Driven two-mode Jaynes–Cummings model with a cross-Kerr term: lowest level of a sector

A doublet (σz = ±1, σ₊ = σ₋† = |↑⟩⟨↓|) couples to untruncated oscillators a and b. In units of a's quantum,
H = a†a + b†b + 0.25σz + 0.05a†a b†b + 0.4(abσ₊ + a†b†σ₋) + 0.25(σ₊ + σ₋).
Enclose the lowest energy E among the states that H connects to |0,0,↓⟩ (no quanta in a, none in b).

Bounds are rounded outwards (lower ones down, upper ones up). Gaps, misses and percentage errors come from the printed numbers.

abσ₊ annihilates |0,0,↓⟩, and σ₊ and a†b†σ₋ alternately generate |0,0,↓⟩, |0,0,↑⟩, |1,1,↓⟩, |1,1,↑⟩, |2,2,↓⟩, …. In this chain d(n) = ⟨n|H|n⟩ and β(n) = ⟨n−1|H|n⟩², counting sites from 0.
|j,j,↓⟩: d(2j) = j + j − 0.25 + 0.05j² = 0.05j² + 2j − 0.25, β(2j) = 0.16j².
|j,j,↑⟩: d(2j+1) = j + j + 0.25 + 0.05j² = 0.05j² + 2j + 0.25, β(2j+1) = 0.0625.
Thus d = −0.25, 0.25, 1.8, 2.3, 3.95, 4.45, 6.2, 6.7, … and β = 0, 0.0625, 0.16, 0.0625, 0.64, 0.0625, 1.44, 0.0625, ….

For any weight q > 0, a link can lower the energy by at most qψ(n)² + (β/q)ψ(n−1)², by a completed square. So H ≥ diag R, with R(n) = d(n) − q(n) − β(n+1)/q(n+1) and q(0) = 0. The weights q(2j) = 2j and q(2j+1) = 0.5 give
R(2j) = 0.05j² + 2j − 0.25 − 2j − 0.125 = 0.05j² − 0.375,
R(2j+1) = 0.05j² + 2j + 0.25 − 0.5 − 0.08(j+1) = 0.05j² + 1.92j − 0.33.
So R = −0.375, −0.33, −0.325, 1.64, −0.175, … and E ≥ R(0) = −0.375.

Now keep sites 0 to 3 exact. For the tail, q(2j) = 2j and q(2j+1) = 2 give
R(2j) = 0.05j² + 2j − 0.25 − 2j − 0.03125 = 0.05j² − 0.28125,
R(2j+1) = 0.05j² + 2j + 0.25 − 2 − 0.08(j+1) = 0.05j² + 1.92j − 1.83.
Beyond site 3, R(n) ≥ R(4) = −0.08125 ≥ x = −0.3657, so there the pivots of H − x, eliminated inwards by p(n) = d(n) − x − β(n+1)/p(n+1), are at least q(n). From q(4) = 4, rounding down:
p(3): 2.6657 − 0.64/4 → 2.5057
p(2): 2.1657 − 0.0625/2.5057 → 2.1407
p(1): 0.6157 − 0.16/2.1407 → 0.5409
p(0): 0.1157 − 0.0625/0.5409 → 0.0001
All are positive, so E ≥ −0.3657. The state ψ = (100, −46, 9, −1) has Σψ² = 12198 and Σdψ² = −2500 + 529 + 145.8 + 2.3 = −1822.9, and the links subtract 2(4600√0.0625 + 414√0.16 + 9√0.0625) ≥ 2635.7, so ⟨H⟩ ≤ (−1822.9 − 2635.7)/12198 ≤ −0.3655.

The coupling lowers the level by S = d(0) − E ≈ 0.116. Each row is a separate certificate, whose pivots keep more digits than the worked ones.
last site kept | lower (pivots) | upper (chain cut there) | gap/S | time
1 | −0.367 | −0.353 | 0.12 | 3 ms
2 | −0.36561 | −0.36541 | 0.0017 | 3 ms
3 | −0.3655652 | −0.3655560 | 7.9e-5 | 3 ms
4 | −0.365564509 | −0.365564443 | 5.7e-7 | 3 ms

The bound −0.375 misses by 8.1% of S, of which 88% is ⟨R⟩ − R(0) and 12% the dropped squares. Uncertified, ⟨a†a⟩ ≈ 0.00617, ⟨b†b⟩ ≈ 0.00617 and ⟨σz⟩ ≈ −0.650.

Second-order perturbation theory about site 0 gives −0.25 − 0.0625/0.5 ≈ −0.3750, which is too low by 8.1% of S. Fourth order adds (0.0625/0.5²)(0.0625/0.5 − 0.16/2.05) ≈ 0.0117, and the sum, −0.3633, is too high by 2.0% of S.

With the couplings scaled by λ, new round weights, and the miss and S taken from each row's upper bound:
λ | bound from the least R | E | its miss/S
0.25 | −0.28125 | [−0.25777, −0.25776] | 303%
0.5 | −0.281250 | [−0.280561, −0.280560] | 2.3%
1.5 | −0.5550 | [−0.4921, −0.4920] | 26%
2 | −0.6950 | [−0.6493, −0.6492] | 11%
3 | −1.150 | [−1.032, −1.031] | 15%